Ground-state bootstrap of a loop of three Josephson junctions

Superconducting islands 1 and 2 and the ground, 0, are joined by the junctions 1–0 (area 2), 1–2 (flux phase π) and 2–0. A junction of the default area, 1, has capacitance C and Josephson energy 0.5, in units of e²/2C. H = 4nᵀc⁻¹n + V, where c is the capacitance matrix in units of C, nⱼ = −i ∂/∂φⱼ counts Cooper pairs, with no cut-off, and
  V = −cos φ₁ − 0.5 cos φ₂ + 0.5 cos(φ₁ − φ₂).
Bound the ground energy E₀ on both sides.

Bounds, including derived ones, are rounded outwards (lower ones down, upper ones up). Gaps and growth factors come from the printed numbers, and keep two significant digits.

Here c = [3, −1; −1, 2], so the charging energy is 1.6n₁² + 1.6n₁n₂ + 2.4n₂². The ground state is invariant under (φ₁, φ₂) → (−φ₁, −φ₂). For an angle θ, write i[H, θ] = 2κm with [θ, m] = i, and V′ = i[m, V]. The stationarity of m sin tθ is the recursion 2κt⟨m cos tθ m⟩ = ⟨V′ sin tθ⟩ − ½κt³⟨cos tθ⟩. For instance, at t = 1:
  θ = φ₁: κ = 1.6, m = n₁ + 0.5n₂, V′ = sin φ₁ + 0.25 sin φ₂ − 0.25 sin(φ₁ − φ₂)
    ⟨m cos θ m⟩ = (20 − 32⟨cos φ₁⟩ − 5⟨cos φ₂⟩ − 20⟨cos 2φ₁⟩ − 5⟨cos(φ₁ + φ₂)⟩ + 5⟨cos(φ₁ − φ₂)⟩ + 5⟨cos(2φ₁ − φ₂)⟩)/128
  θ = φ₁ − φ₂: κ = 2.4, m = (n₁ − 2n₂)/3, V′ = (2 sin φ₁ − 2 sin φ₂ − 3 sin(φ₁ − φ₂))/6
    ⟨m cos θ m⟩ = (−15 + 10⟨cos φ₁⟩ + 10⟨cos φ₂⟩ − 72⟨cos(φ₁ − φ₂)⟩ − 10⟨cos(2φ₁ − φ₂)⟩ − 10⟨cos(φ₁ − 2φ₂)⟩ + 15⟨cos(2φ₁ − 2φ₂)⟩)/288
  θ = φ₂: κ = 2.4, m = (n₁ + 3n₂)/3, V′ = (2 sin φ₁ + 3 sin φ₂ + 2 sin(φ₁ − φ₂))/6
    ⟨m cos θ m⟩ = (15 − 10⟨cos φ₁⟩ − 72⟨cos φ₂⟩ − 10⟨cos(φ₁ + φ₂)⟩ + 10⟨cos(φ₁ − φ₂)⟩ − 15⟨cos 2φ₂⟩ + 10⟨cos(φ₁ − 2φ₂)⟩)/288

For a real periodic F, H is the local energy ε = (H exp F)/exp F plus a positive form in the operators ∂ⱼ − ∂ⱼF. Take
  F = 0.41 cos φ₁ + 0.14 cos φ₂ − 0.14 cos(φ₁ − φ₂)
  ∂₁F = −0.41 sin φ₁ + 0.14 sin(φ₁ − φ₂)
  ∂₂F = −0.14 sin φ₂ − 0.14 sin(φ₁ − φ₂)
  ε = −0.18152 − 0.31264 cos φ₁ − 0.11808 cos φ₂ + 0.13448 cos 2φ₁ + 0.04592 cos(φ₁ + φ₂) + 0.11808 cos(φ₁ − φ₂) + 0.02352 cos 2φ₂ − 0.04592 cos(2φ₁ − φ₂) − 0.03136 cos(φ₁ − 2φ₂) + 0.02352 cos(2φ₁ − 2φ₂)
A sum of squares proves ε ≥ −0.43, so E₀ ≥ −0.43. With more harmonics,
  F = 0.49 cos φ₁ + 0.15 cos φ₂ − 0.02 cos 2φ₁ − 0.15 cos(φ₁ − φ₂)
  ε = −0.24736 − 0.14864 cos φ₁ − 0.0812 cos φ₂ + 0.06408 cos 2φ₁ + 0.054 cos(φ₁ + φ₂) + 0.0812 cos(φ₁ − φ₂) + 0.027 cos 2φ₂ − 0.03136 cos 3φ₁ − 0.0048 cos(2φ₁ + φ₂) − 0.054 cos(2φ₁ − φ₂) − 0.036 cos(φ₁ − 2φ₂) + 0.00128 cos 4φ₁ + 0.0048 cos(3φ₁ − φ₂) + 0.027 cos(2φ₁ − 2φ₂)
Now ε ≥ −0.388, so E₀ ≥ −0.388.

At level L, an operator O combines products of up to L of V's exponentials, and of up to L − 1 with one nⱼ. Every state has ⟨O†O⟩ ≥ 0, and the ground state is stationary and has ⟨O†[H, O]⟩ ≥ 0 too. The least and greatest ⟨H⟩ that they allow bound E₀, by exactly checked semidefinite duals. The gap is from the lower bound to the best trial energy, relative to the energy gained from V, −E₀ ≈ 0.315.

L | operators | lower, from ⟨O†O⟩ alone | lower | upper | gap | seconds
1 | 9 | −0.440 | −0.363 | none | 0.15 | 0.09
2 | 33 | −0.3212 | −0.314732 | 0.483 | 2.6×10⁻⁴ | 0.4
3 | 75 | −0.31497 | −0.314648876 | 0.386 | 2.9×10⁻⁸ | 5

Trial states give E₀ ≤ −0.286 (a product state) and E₀ ≤ −0.314648867 (all |nⱼ| ≤ 15). The bootstrap's upper bound can't pass about 0.17, the ground energy with n shifted by (0, 0.5), whose commutators are the same. With constraints left out at level 2:

restriction | lower | distance from the best trial energy grows by
only multiples of one term's angle | −0.31501 | ×4.3
no product of two exponentials | −0.3244 | ×120
no new operator uses φ₁ | −0.336 | ×260
no new operator uses φ₁ − φ₂ | −0.3166 | ×23
no new operator uses φ₂ | −0.3166 | ×23

The constraints bound other means too. The last two columns are uncertified.

mean of | certified at level 2, with ⟨H⟩ ≤ the trial energy | an optimum of ⟨O†O⟩ ≥ 0 at level 1 | product state
cos φ₁ | [0.4459, 0.4538] | 0.53 | 0.47
cos(φ₁ − φ₂) | [−0.0875, −0.0843] | −0.13 | 0.051
cos φ₂ | [0.0843, 0.0875] | 0.13 | 0.11
n₁² | [0.1222, 0.1265] | 0.11 | 0.12
n₁n₂ | [−0.00718, −0.00671] | −0.0089 | 0 within 10⁻⁴
n₂² | [0.01348, 0.01431] | 0.018 | 0.0061

O = −sin φ₁ + 0.4 sin φ₂ − 0.4 sin(φ₁ − φ₂) has zero mean, ⟨O[H, O]⟩ ≤ 1.389 and ⟨O²⟩ ≥ 0.8, so E₁ − E₀ ≤ 1.737 (diagonalization gives 1.643). With a flux phase of 0 on junction 1–2 instead, level 2 and a trial state put E₀ in [−0.43844, −0.43812], lower by at least 0.123. With a flux phase of π/2 on junction 1–2 instead, level 2 and a trial state put E₀ in [−0.37928, −0.37908], lower by at least 0.0644. Second-order perturbation theory gives −0.417, which is provably too low.